BC₃²²⁺ as a centred triangle: a lower bound from the local energy, built term by term

An electron moves around these fixed nuclei, with positions (x, y, z) in bohr:
  1: charge 5 at (0, 0, 0)
  2: charge 6 at (0.2, 0, 0)
  3: charge 6 at (−0.1, 0.173, 0)
  4: charge 6 at (−0.1, −0.173, 0)
E is the ground-state energy. In atomic units, without the constant repulsion between the nuclei, H = −∇²/2 + V, where V is the sum over the nuclei of −(charge)/(distance from the nucleus). Write Δ for ∇².
A variational calculation with many Gaussians gives E ≈ −92.9 (computed). The task is to prove a lower bound without a basis set.

Terms that are alike share a coefficient, and are written as sums:
  Σ is over all the nuclei
  Σ_A is over nucleus 1
  Σ_B is over nuclei 2, 3 and 4
  Σ_K is over the pairs (1, 2), (1, 3) and (1, 4), 0.20 apart
Inside a sum, a is the electron's distance from the first nucleus and b from the second. So |∇a| = 1 and Δa = 2/a, and c = ∇a·∇b is the cosine of the angle between the directions to the two nuclei. Also r² = x² + y² + z².

The local energy of φ = exp(−S) is
  W = Hφ/φ = V + ΔS/2 − |∇S|²/2.
For any state ψ, integration by parts gives ⟨ψ|H − W|ψ⟩ = ∫|∇ψ − ψ∇φ/φ|²/2 ≥ 0, so E ≥ inf W (Barta's inequality). Here S must be finite inside the region. It may have cusps, but no kink across a surface, which would add a delta function to W. W is concave in the coefficients of S, so optimizing them is a convex problem with one constraint for each configuration, and only a few constraints are active. Adding a multiple of f to S changes W at the rate Δf/2 − ∇S·∇f. It can raise the best bound by at most its coefficient times the sum of these rates, weighted by the active constraints' Lagrange multipliers. Limits are for ε → 0⁺. Where W diverges, the constraint is that its leading coefficient is not negative, and the rates are those of that coefficient. The rates use the printed coefficients. Multipliers and optimized values are only computed. The multipliers add up to 1, apart from those where W diverges, and negligible ones are left out. “Proved” means that W ≥ the bound was verified for all configurations by interval arithmetic on boxes, with 1/r as a coordinate far away, and with each pole bounded through its coefficient. Proved bounds are rounded down, and the gaps and their percentages come from the bounds and E as printed.

Start with S = α Σ_A(a) + β Σ_B(a), a product of orbitals on all the nuclei. W's poles at the nuclei must not be negative, so α ≥ 5 and β ≥ 6. But far away all the ∇a are parallel, so |∇S|² tends to at least 529, and the best bound is only −529/2. S needs each cusp only near its own nucleus.

Each new term comes from a scan of simple ones, with additive constants sized from the variational calculation. Every candidate in turn is added, with all the coefficients roughly optimized, and one is picked by how close its bound comes to the computed E, with a penalty for a long formula. The other candidates shown are sampled afterwards, favouring those that gain, but leaving out any that beat it or nearly tie. Pairs of the candidates shown are tried too, though some may be skipped. A pair is kept only if it looks clearly better than those tried that include the term picked and have no tiny coefficient. The search also tries dropping a term that it added earlier, or changing any additive constant in it. These tries are reported only when they are adopted.

Round 1. About 130 candidates are tried for a term γf, including these:
  f = ln(2 Σ_A(exp(−8a)) + Σ_B(exp(−8a))).
  f = Σ_K((a − b)²/(a + b)²), Δf = Σ_K(4(a − b)/(a(a + b)²) − 4(a − b)/(b(a + b)²) + 4(1 − c)/(a + b)² − 4(a − b)²/(a(a + b)³) − 4(a − b)²/(b(a + b)³) + 12(1 + c)(a − b)²/(a + b)⁴).
  f = Σ_B(a²/(0.5 + a)), Δf = Σ_B(6/(0.5 + a) − 6a/(0.5 + a)² + 2a²/(0.5 + a)³).
  f = Σ_B(a²/(0.2 + a)), Δf = Σ_B(6/(0.2 + a) − 6a/(0.2 + a)² + 2a²/(0.2 + a)³).
  f = Σ_K(a/(a + b)), Δf = Σ_K(2/(a(a + b)) − 2(2 + c)/(a + b)² − 2a/(b(a + b)²) + 4a(1 + c)/(a + b)³).
  f = ln(Σ(1/(0.3 + a))), for which, with m for the sum, ∇m = Σ((−1/(0.3 + a)²)∇a), Δm = Σ(2/(0.3 + a)³ − 2/(a(0.3 + a)²)) and Δf = Δm/m − |∇m|²/m².
With all the coefficients optimized again:
  f | best γ | bound
  ln(2 Σ_A(exp(−8a)) + Σ_B(exp(−8a))) | −0.89 | −94.3
  Σ_K((a − b)²/(a + b)²) | −0.25 | −123.6
  Σ_B(a²/(0.5 + a)) | −14 | −110.9
  Σ_B(a²/(0.2 + a)) | −16 | −115.4
  Σ_K(a/(a + b)) | no gain (meaning under about 1% of what is left to gain)
  ln(Σ(1/(0.3 + a))) | −6.1 | −105.7
Keep ln(2 Σ_A(exp(−8a)) + Σ_B(exp(−8a))), so that S = α Σ_A(a) + β Σ_B(a) + γ ln(2 Σ_A(exp(−8a)) + Σ_B(exp(−8a))).
With γ = −0.89, β = 1.77 and α = −0.45, E ≥ −94.41 is proved, which leaves a gap of 1.5 to the computed E.
At the optimum, the active constraints are:
  (1) (−0.056, 0.096, 0.095), 0.13 from nucleus 3: multiplier 0.85
  (2) (−0.14, 0.24, 0), 0.078 from nucleus 3: multiplier 0.15
  (3) (ε, 0, 0), on nucleus 1: εW → α − 6.14γ − 5 (to three digits), multiplier 1.2

Round 2. About 100 candidates are tried for a term δf, including these:
  f = 1/(0.03 + r²), Δf = 8r²/(0.03 + r²)³ − 6/(0.03 + r²)².
  f = Σ_B(a²/(0.2 + a)).
  f = 1/(0.01 + r²), Δf = 8r²/(0.01 + r²)³ − 6/(0.01 + r²)².
  f = ln(Σ(1/(0.01 + a²))), for which, with m for the sum, ∇m = Σ((−2a/(0.01 + a²)²)∇a), Δm = Σ(8a²/(0.01 + a²)³ − 6/(0.01 + a²)²) and Δf = Δm/m − |∇m|²/m².
  f = Σ_K(ln(0.01 + (a − b)²)), Δf = Σ_K(4(a − b)/(a(0.01 + (a − b)²)) − 4(a − b)/(b(0.01 + (a − b)²)) + 4(1 − c)/(0.01 + (a − b)²) + 8(a − b)²(c − 1)/(0.01 + (a − b)²)²).
With all the coefficients optimized again:
  f | rates at (1), (2), (3) | weighted sum | best δ | bound
  1/(0.03 + r²) | 250, 550, 0 | 300 | 0.00075 | −94.21
  Σ_B(a²/(0.2 + a)) | 3.2, −12, 0 | 0.92 | 0.64 | −93.90
  1/(0.01 + r²) | 1700, 920, 0 | 1600 | 0.00033 | −94.09
  ln(Σ(1/(0.01 + a²))) | 14, −3.9, 0 | 11 | 0.059 | −94.03
  Σ_K(ln(0.01 + (a − b)²)) | 140, −80, −24 | 78 | 0.0016 | −94.29
Keep Σ_B(a²/(0.2 + a)), so that S = α Σ_A(a) + β Σ_B(a) + γ ln(2 Σ_A(exp(−8a)) + Σ_B(exp(−8a))) + δ Σ_B(a²/(0.2 + a)).
With δ = 0.65, γ = −0.93, β = 1.29 and α = −0.69, E ≥ −93.93 is proved, which leaves a gap of 1.0.
At the optimum, the active constraints are:
  (1) (−0.05, 0.09, 0), 0.097 from nucleus 3: multiplier 0.39
  (2) (−0.16, 0.27, 0), 0.11 from nucleus 3: multiplier 0.31
  (3) (−0.057, 0.099, 0.108), 0.14 from nucleus 3: multiplier 0.3
  (4) (ε, 0, 0), on nucleus 1: εW → α − 6.14γ − 5 (to three digits), multiplier 0.48

Round 3. About 80 candidates are tried for a term ηf, including these:
  f = Σ_A(ln(0.05 + a)), Δf = Σ_A(2/(a(0.05 + a)) − 1/(0.05 + a)²).
  f = (x³ − 3xy²)/(0.01 + r²)², Δf = −36x³/(0.01 + r²)³ + 108xy²/(0.01 + r²)³ + 24r²x³/(0.01 + r²)⁴ − 72r²xy²/(0.01 + r²)⁴.
  f = ln(0.2 Σ_A(exp(−8a)) + Σ_B(exp(−8a))).
  f = Σ_K(ln(0.03 + (a − b)²)), Δf = Σ_K(4(a − b)/(a(0.03 + (a − b)²)) − 4(a − b)/(b(0.03 + (a − b)²)) + 4(1 − c)/(0.03 + (a − b)²) + 8(a − b)²(c − 1)/(0.03 + (a − b)²)²).
  f = Σ_K((a − b)²), Δf = Σ_K(12 − 4a/b − 4b/a − 4c).
  f = Σ_K(b/(0.5 + a)), Δf = Σ_K(2/(b(0.5 + a)) − 2b/(a(0.5 + a)²) − 2c/(0.5 + a)² + 2b/(0.5 + a)³).
With all the coefficients optimized again:
  f | rates at (1), (2), (3), (4) | weighted sum | best η | bound
  Σ_A(ln(0.05 + a)) | 21, −28, −17, 20 | 4.0 | 0.0072 | −93.89
  (x³ − 3xy²)/(0.01 + r²)² | −1600, −110, −280, 0 | −740 | −0.00041 | −93.65
  ln(0.2 Σ_A(exp(−8a)) + Σ_B(exp(−8a))) | −42, 32, 6.6, −2.0 | −5.4 | −0.039 | −93.70
  Σ_K(ln(0.03 + (a − b)²)) | 71, −31, 49, −17 | 25 | 0.011 | −93.75
  Σ_K((a − b)²) | 1.48, −1.94, 2.15, −1.20 | 0.045 | no gain
  Σ_K(b/(0.5 + a)) | 17, −14, 1.1, −2.4 | 1.5 | 0.056 | −93.85
Keep (x³ − 3xy²)/(0.01 + r²)², so that S = α Σ_A(a) + β Σ_B(a) + γ ln(2 Σ_A(exp(−8a)) + Σ_B(exp(−8a))) + δ Σ_B(a²/(0.2 + a)) + η(x³ − 3xy²)/(0.01 + r²)².
With η = −0.0004, δ = 0.8, γ = −0.93, β = 1.17 and α = −0.706, E ≥ −93.67 is proved, which leaves a gap of 0.77.
At the optimum, the active constraints are:
  (1) (−0.099, 0.0575, 0), 0.11 from nucleus 1: multiplier 0.65
  (2) (−0.16, 0.28, 0), 0.12 from nucleus 3: multiplier 0.35
  (3) (ε, 0, 0), on nucleus 1: εW → α − 6.14γ − 5 (to three digits), multiplier 0.55
  (4) (ε − 0.1, 0.173, 0), on nucleus 3: εW → β − 5.23γ − 6 (to three digits), multiplier 0.052

Round 4. About 70 candidates are tried for a term ζf, including these:
  f = ln(Σ(a)), for which, with m for the sum, ∇m = Σ((1)∇a), Δm = Σ(2/a) and Δf = Δm/m − |∇m|²/m².
  f = Σ_K(ln(a² + b²)), Δf = Σ_K(12/(a² + b²) − 4a²/(a² + b²)² − 4b²/(a² + b²)² − 8abc/(a² + b²)²).
  f = Σ_K(a/(0.2 + b)), Δf = Σ_K(2/(a(0.2 + b)) − 2a/(b(0.2 + b)²) − 2c/(0.2 + b)² + 2a/(0.2 + b)³).
  f = Σ_K((a − b)⁴), Δf = Σ_K(8(a − b)³/a − 8(a − b)³/b + 24(1 − c)(a − b)²).
  f = Σ_K(b/(0.5 + a)).
  f = ln(0.03 + r²), Δf = 6/(0.03 + r²) − 4r²/(0.03 + r²)².
The rates are left out, because not all their weighted sums are reliable.
With all the coefficients optimized again:
  f | best ζ | bound
  ln(Σ(a)) | 0.0083 | −93.63
  Σ_K(ln(a² + b²)) | 0.00048 | −93.63
  Σ_K(a/(0.2 + b)) | 0.0036 | −93.63
  Σ_K((a − b)⁴) | −3.3 | −93.46
  Σ_K(b/(0.5 + a)) | 0.012 | −93.63
  ln(0.03 + r²) | 0.0043 | −93.64
Keep Σ_K((a − b)⁴), so that S = α Σ_A(a) + β Σ_B(a) + γ ln(2 Σ_A(exp(−8a)) + Σ_B(exp(−8a))) + δ Σ_B(a²/(0.2 + a)) + η(x³ − 3xy²)/(0.01 + r²)² + ζ Σ_K((a − b)⁴).
With ζ = −3, η = −0.0005, δ = 0.9, γ = −0.908, β = 1.16 and α = −0.742, E ≥ −93.48 is proved, which leaves a gap of 0.58.
At the optimum, the active constraints are:
  (1) (−0.06, 0.1, 0.08), 0.12 from nucleus 3: multiplier 0.52
  (2) (−0.17, 0.29, 0), 0.14 from nucleus 3: multiplier 0.26
  (3) (−0.07, 0, 0), 0.070 from nucleus 1: multiplier 0.18
  (4) (0, 0, 0.06), 0.060 from nucleus 1: multiplier 0.04
  (5) (ε − 0.1, 0.173, 0), on nucleus 3: εW → β − 5.23γ − 0.0319ζ − 6 (to three digits), multiplier 0.61

Round 5. Try other constants in the term (x³ − 3xy²)/(0.01 + r²)², written as (x³ − 3xy²)/(k + r²)²:
  k = 0.002: −93.66
  k = 0.005: −93.56
  k = 0.03: −93.32
  k = 0.05: −93.39
Keep k = 0.03, so that S = α Σ_A(a) + β Σ_B(a) + γ ln(2 Σ_A(exp(−8a)) + Σ_B(exp(−8a))) + δ Σ_B(a²/(0.2 + a)) + η(x³ − 3xy²)/(0.03 + r²)² + ζ Σ_K((a − b)⁴).
With ζ = −2.7, η = −0.0024, δ = 0.77, γ = −0.89, β = 1.262 and α = −0.647, E ≥ −93.34 is proved, which leaves a gap of 0.44.
At the optimum, the active constraints are:
  (1) (−0.18, 0, 0.09), 0.20 from nucleus 1: multiplier 0.37
  (2) (−0.05, 0.09, 0.06), 0.11 from nucleus 3: multiplier 0.32
  (3) (0, 0, 0.058), 0.058 from nucleus 1: multiplier 0.16
  (4) (−0.16, 0.27, 0), 0.11 from nucleus 3: multiplier 0.15
  (5) (ε − 0.1, 0.173, 0), on nucleus 3: εW → β − 5.23γ − 0.0319ζ − 6 (to three digits), multiplier 0.84

Round 6. About 70 candidates are tried for a term κf, including these:
  f = Σ_K(a/(0.05 + b)), Δf = Σ_K(2/(a(0.05 + b)) − 2a/(b(0.05 + b)²) − 2c/(0.05 + b)² + 2a/(0.05 + b)³).
  f = Σ_K((a − b)²).
  f = Σ_K(ab/(a + b)), Δf = Σ_K(2a/(b(a + b)) + 2b/(a(a + b)) + 2c/(a + b) − 2a(2 + c)/(a + b)² − 2b(2 + c)/(a + b)² + 4ab(1 + c)/(a + b)³).
  f = Σ_A(ln(0.05 + a)).
  f = z²/(0.01 + r²)², Δf = 2/(0.01 + r²)² − 28z²/(0.01 + r²)³ + 24r²z²/(0.01 + r²)⁴.
With all the coefficients optimized again:
  f | rates at (1), (2), (3), (4), (5) | weighted sum | best κ | bound
  Σ_K(a/(0.05 + b)) | −27, 36, 110, 1.6, −80 | −48 | −0.00081 | −93.30
  Σ_K((a − b)²) | 1.33, 2.03, −2.65, −1.94, −0.400 | 0.091 | no gain
  Σ_K(ab/(a + b)) | −5.75, 1.76, 13.8, −11.8, 1.00 | −0.29 | no gain
  Σ_A(ln(0.05 + a)) | −23, 1.3, 57, −27, 0 | −3.0 | −0.013 | −93.29
  z²/(0.01 + r²)² | 230, −400, −12000, 85, 0 | −2000 | −0.000042 | −93.26
Keep z²/(0.01 + r²)², so that S = α Σ_A(a) + β Σ_B(a) + γ ln(2 Σ_A(exp(−8a)) + Σ_B(exp(−8a))) + δ Σ_B(a²/(0.2 + a)) + η(x³ − 3xy²)/(0.03 + r²)² + ζ Σ_K((a − b)⁴) + κz²/(0.01 + r²)².
With κ = −0.00004, ζ = −4, η = −0.0027, δ = 0.8, γ = −0.883, β = 1.257 and α = −0.637, E ≥ −93.27 is proved, which leaves a gap of 0.37.
At the optimum, the active constraints are:
  (1) (−0.065, 0.108, 0.124), 0.14 from nucleus 3: multiplier 0.53
  (2) (−0.078, 0, 0), 0.078 from nucleus 1: multiplier 0.24
  (3) (−0.16, 0.28, 0), 0.12 from nucleus 3: multiplier 0.11
  (4) (−0.001, 0, 0.054), 0.054 from nucleus 1: multiplier 0.06
  (5) (−0.2, 0, 0.09), 0.22 from nuclei 1, 3 and 4: multiplier 0.06
  (6) (ε − 0.1, 0.173, 0), on nucleus 3: εW → β − 5.23γ − 0.0319ζ − 6 (to three digits), multiplier 1.1

Round 7. About 70 candidates are tried for a term νf, including these:
  f = Σ_A(ln(0.1 + a²)), Δf = Σ_A(6/(0.1 + a²) − 4a²/(0.1 + a²)²).
  f = Σ_K(1/(a² + b²)), Δf = Σ_K(−12/(a² + b²)² + 8a²/(a² + b²)³ + 8b²/(a² + b²)³ + 16abc/(a² + b²)³).
  f = Σ_K(1/(0.1 + ab)), Δf = Σ_K(−2a/(b(0.1 + ab)²) − 2b/(a(0.1 + ab)²) − 2c/(0.1 + ab)² + 2a²/(0.1 + ab)³ + 2b²/(0.1 + ab)³ + 4abc/(0.1 + ab)³).
  f = Σ_B(1/(0.01 + a²)), Δf = Σ_B(8a²/(0.01 + a²)³ − 6/(0.01 + a²)²).
  f = (x³ − 3xy²)/(0.01 + r²)².
  f = Σ_K(a/(a + b)).
  f = Σ_K(ln(0.01 + ab)), Δf = Σ_K(2a/(b(0.01 + ab)) + 2b/(a(0.01 + ab)) + 2c/(0.01 + ab) − a²/(0.01 + ab)² − b²/(0.01 + ab)² − 2abc/(0.01 + ab)²).
With all the coefficients optimized again:
  f | rates at (1), (2), (3), (4), (5), (6) | weighted sum | best ν | bound
  Σ_A(ln(0.1 + a²)) | −2.2, 19, −28, 22, −11, 0 | 0.97 | 0.033 | −93.24
  Σ_K(1/(a² + b²)) | 2000, −2000, 1200, −160, 1700, 0 | 800 | 0.000017 | −93.25
  Σ_K(1/(0.1 + ab)) | 159, −331, 406, −601, 273, −20.0 | 7.8 | 0.0040 | −93.24
  Σ_B(1/(0.01 + a²)) | 1800, 190, 4100, 1000, 1900, 0 | 1600 | 0.000045 | −93.19
  (x³ − 3xy²)/(0.01 + r²)² | −200, 1700, −98, 0.0081, 290, 0 | 310 | 0.00019 | −93.22
  Σ_K(a/(a + b)) | −12, 22, 0.18, 70, −11, −5.0 | −3.0 | −0.018 | −93.23
  Σ_K(ln(0.01 + ab)) | −78.9, 106, −164, 244, −110, 20.0 | −4.4 | −0.0015 | −93.25
Keep Σ_B(1/(0.01 + a²)), so that S = α Σ_A(a) + β Σ_B(a) + γ ln(2 Σ_A(exp(−8a)) + Σ_B(exp(−8a))) + δ Σ_B(a²/(0.2 + a)) + η(x³ − 3xy²)/(0.03 + r²)² + ζ Σ_K((a − b)⁴) + κz²/(0.01 + r²)² + ν Σ_B(1/(0.01 + a²)).
With ν = 0.00005, κ = −0.00006, ζ = −5.1, η = −0.0031, δ = 0.75, γ = −0.868, β = 1.311 and α = −0.56, E ≥ −93.21 is proved, which leaves a gap of 0.31.

So far, S = −0.56 Σ_A(a) + 1.311 Σ_B(a) − 0.868 ln(2 Σ_A(exp(−8a)) + Σ_B(exp(−8a))) + 0.75 Σ_B(a²/(0.2 + a)) − 0.0031(x³ − 3xy²)/(0.03 + r²)² − 5.1 Σ_K((a − b)⁴) − 0.00006z²/(0.01 + r²)² + 0.00005 Σ_B(1/(0.01 + a²))
gives E ≥ −93.21. The gap is 0.33% of the binding energy, −E.

The search went further. Those steps are left out, as each gained little or was not proved, but they did lead to a better bound. The best one proved is E ≥ −93.18, which leaves a gap of 0.28, and comes from
  S = −0.403 Σ_A(a) + 1.347 Σ_B(a) − 0.878 ln(2 Σ_A(exp(−8a)) + Σ_B(exp(−8a))) + 0.7 Σ_B(a²/(0.2 + a)) − 0.0032(x³ − 3xy²)/(0.03 + r²)² − 5.5 Σ_K((a − b)⁴) − 0.00007z²/(0.01 + r²)² + 0.00007 Σ_B(1/(0.01 + a²)) + 0.004 Σ_K(1/(0.1 + ab)).